Weighted clusters for the spin-1/2 ring-exchange model on a 1/6-depleted body-centred cubic lattice, J = (1, 0.3, 0.4, 0.4), K = 0.2

Spins 1/2 sit on an infinite body-centred cubic lattice with 1/6 of its sites removed. Its 3D cell has five sites (A1, A2, B1, B2, C), and B1(1,0,0) is B1 shifted by (1,0,0) cells. Each cell's 16 bonds form four symmetry classes:
class 1, J₁ = 1: A1–B1, A1–B1(1,0,0), A1–B1(0,−1,0), A1–B1(1,−1,0), A2–B2, A2–B2(1,0,0), A2–B2(0,−1,0), A2–B2(1,−1,0) (making sheets)
class 2, J₂ = 0.3: A1–C, A1–C(1,0,0), A2–C(0,0,1), A2–C(1,0,1) (making one-dimensional strands)
class 3, J₃ = 0.4: A1–A2, A1–A2(−1,0,0) (making chains)
class 4, J₄ = 0.4: B1–B2, B1–B2(−1,0,0) (making chains)
H = Σ J Sᵢ·Sⱼ + K Σ R counts each bond once, with K = 0.2 and ħ = 1. Each cell has a term R on the rings A1–B1(0,−1,0)–B2(0,−1,0)–B1(1,−1,0), A1–B1–B2–B1(1,0,0), A2–B2(0,−1,0)–B1(1,−1,0)–B2(1,−1,0) and A2–B2–B1(1,0,0)–B2(1,0,0). It is the cyclic permutation of the four spins plus its inverse. Bound the ground-state energy per site, e.

Bounds are rounded outwards (lower ones down, upper ones up). Unless stated otherwise, gaps and percentages come from the printed numbers.

Let c₁, c₂, c₃, c₄ be the means of ⟨S·S⟩ over each class and r that of ⟨R⟩ over the rings. Then e = 1.6 c₁ + 0.24 c₂ + 0.16 c₃ + 0.16 c₄ + 0.16 r. One bond has S·S = −3/4, 1/4 at total spin 0, 1, with levels −0.75, 0.25 in class 1; −0.225, 0.075 in class 2; −0.3, 0.1 in classes 3 and 4. R lies between −2 and 2. Term by term, e ≥ −(8/5) × 0.75 − (4/5) × 0.225 − (4/5) × 0.3 − (4/5) × 0.4 = −1.9400.

Any state bounds e from above. These repeat a unit along the given cell vectors, perhaps with commuting or disjoint gates on top, so that interval arithmetic can evaluate them on the infinite lattice.
optimized unit | repeated by | e ≤
ten unentangled spins | (1,0,0) (1,0,−2) (0,1,0) | −0.54 + 10⁻⁶
one 10-site cluster | (1,0,0) (1,0,−2) (0,1,0) | −0.5704
one 10-site cluster joined by two 4-site gates | (1,0,0) (1,0,−2) (0,1,0) | −0.6013

For Anderson's cluster bound, spread one cell's total couplings, 8 for c₁, 1.2 for c₂, 0.8 for c₃, 0.8 for c₄ and 0.8 for r, over the matching terms in a cluster, to make an operator W. Averaged over its symmetry copies, ⟨W⟩ = 5e in the ground state, so e ≥ λ/5 for its lowest eigenvalue λ. The weights can be tuned, and other terms added with weights that cancel over equivalent places, since neither changes that average. These are five of 38 clusters tried with tuned weights, each the best trade-off of bound and simplicity in its size range, except IV, picked as a weaker contrast:
I, a class-1 bond with seven of its twelve neighbours: A1, B1, A1(−1,0,0), A2(−1,0,0), B2, B1(1,0,0), C, A1(0,1,0), A2
II, A1 with its eight neighbours and two further sites: A1, A2, A2(−1,0,0), C, C(1,0,0), B2, B2(0,−1,0), B1, B1(1,0,0), B1(0,−1,0), B1(1,−1,0)
III, A1 with its eight neighbours and four further sites: A1, A2, A2(−1,0,0), C, C(1,0,0), B2, B2(0,−1,0), B1, B1(1,0,0), B1(0,−1,0), B1(1,−1,0), A1(0,1,0), A1(0,−1,0)
IV, a square with eight of its 18 neighbours and one further site: A1, A2, A1(1,0,0), C(1,0,0), A2(0,0,−1), A2(1,0,−1), A1(1,0,−1), B1(1,0,0), B1(1,−1,0), B2, B2(1,0,0), B2(0,−1,0), B2(1,−1,0)
V, A1 with its eight neighbours and six further sites: A1, A2, A2(−1,0,0), C, C(1,0,0), A1(1,0,0), A1(−1,0,0), B2, B2(0,−1,0), B1, B1(1,0,0), B1(0,−1,0), B1(1,−1,0), A1(0,1,0), A1(0,−1,0)

The table has certified lower bounds on e, with the number of free weights in brackets. The gap is from a row's best bound to the best trial state's energy, relative to 0.6413, that state's depth below the infinite-temperature energy 0.04.
cluster | sites | bonds by class | equal weights | tuned weights | added pair terms | added four-site terms | gap | seconds
I | 9 | 7+2+3+2 | −0.9231 | −0.8573 (11) | −0.8517 (18) | −0.8384 (92) | 37% | 3
II | 11 | 8+2+2+4 | −0.8454 | −0.7621 (1) | −0.7621 (3) | −0.7484 (11) | 23% | 0.6
III | 13 | 12+2+2+4 | −0.8363 | −0.7331 (3) | −0.7297 (6) | not run | 20% | 0.9
IV | 13 | 8+4+4+4 | −0.9033 | −0.8110 (3) | −0.8096 (8) | not run | 32% | 0.8
V | 15 | 16+4+4+4 | −0.8156 | −0.7291 (6) | −0.7260 (11) | not run | 19% | 14
On V, tuned weights close 40% of the gap from −0.8156 and added pair terms 1.4%. The 11 sites of II beat the 13 of IV by 0.0612.

Number the sites of III from 1 to 13. Each row's terms share its weight evenly.
for | terms | equal weight | mean in a ground state of that W | tuned weight
c₁ | 1–8, 1–9, 1–10, 1–11 | 8/3 | −0.309 | 7.13
c₁ | 2–6, 2–7, 3–6, 3–7 | 8/3 | −0.484 | 0.08
c₁ | 8–12, 9–12, 10–13, 11–13 | 8/3 | −0.470 | 0.79
c₂ | 1–4, 1–5 | 1.2 | −0.293 | 1.2
c₃ | 1–2, 1–3 | 0.8 | −0.072 | 0.8
c₄ | 6–8, 6–9, 7–10, 7–11 | 0.8 | −0.043 | 0.8
r | 1–8–6–9, 1–10–7–11 | 0.4 | −0.276 | 0.53
r | 12–8–6–9, 13–10–7–11 | 0.4 | −0.642 | 0.27
Equal weights let c₁ be −0.484 on 2–6 but −0.309 on the equivalent 1–8. Tuning gives these two terms the weights 0.020 and 1.8, and both means become −0.346 in a mixture of the tuned W's lowest states. For total Sᶻ = 1/2, 3/2, 5/2, 7/2, 9/2, W's lowest levels are −3.6654, −3.6654, −3.6645, −3.6531, −3.3062, and no other sector goes below the least of them. With these rounded weights, interval Cholesky factorization proves W ≥ −3.6655, so e ≥ −0.7331.

That optimum still tells apart operators that the lattice makes equivalent. Added terms equalize the sets (a) and (b) in turn.
set | added terms | mean just before its turn | weight
(a) | S·S on 1–6, 1–7 | 0.174 | −0.9
(a) | S·S on 2–9, 2–11, 3–8, 3–10 | 0.199 | 0.42
(a) | S·S on 6–12, 7–13 | 0.205 | 0.48
(b) | S·S on 6–7 | 0.197 | −0.47
(b) | S·S on 8–10, 9–11 | 0.209 | 0.47
The eight earlier weights are now 7.27, 0, 0.73, 1.2, 0.8, 0.8, 0.49, 0.31. With this rounding, W ≥ −3.6486, so e ≥ −0.7298, a gain of 0.0033. With unrounded weights, the two steps bring 84% and 16% of the gain. The table's −0.7297 comes from a separate certificate, with the weights tuned to seven decimals.

The best lower bound is the table's entry for V with added pair terms, whose certificate isn't printed. So −0.7260 ≤ e ≤ −0.6013, which is 0.0613 to 0.1860 below the unentangled state's −0.54. Diagonalizing 20 sites with periods (2,0,0) (1,0,−1) (0,2,0) gives an uncertified −0.6698.
uncertified mean | optimum of cluster V | best trial state | difference × coefficient in e
c₁ | −0.3384 | −0.2836 | 0.0877
c₂ | −0.2371 | −0.2435 | −0.0015
c₃ | −0.2006 | −0.2668 | −0.0106
c₄ | −0.1926 | −0.2334 | −0.0065
r | −0.4048 | −0.0570 | 0.0556
The last column adds up to 0.1247, which is cluster V's gap.

Retuning cluster III, without added terms, at other values of K gives these bounds, beside some of its uncertified means:
K | e ≥ | r
−0.4 | −0.9024 | 0.82
−0.2 | −0.7893 | 0.59
0 | −0.7196 | 0.23
0.4 | −0.8387 | −0.84
0.6 | −1.0033 | −1.28
1 | −1.4540 | −1.48
Used as a trial state at another K, the original ground state has energy e + (0.8 r)(K − 0.2), which can't be below that row's bound. Since e ≤ −0.6013, K = 0.6 gives r ≥ (−1.0033 + 0.6013)/0.32 ≥ −1.257 and K = −0.2 gives r ≤ (−0.7893 + 0.6013)/(−0.32) ≤ 0.588.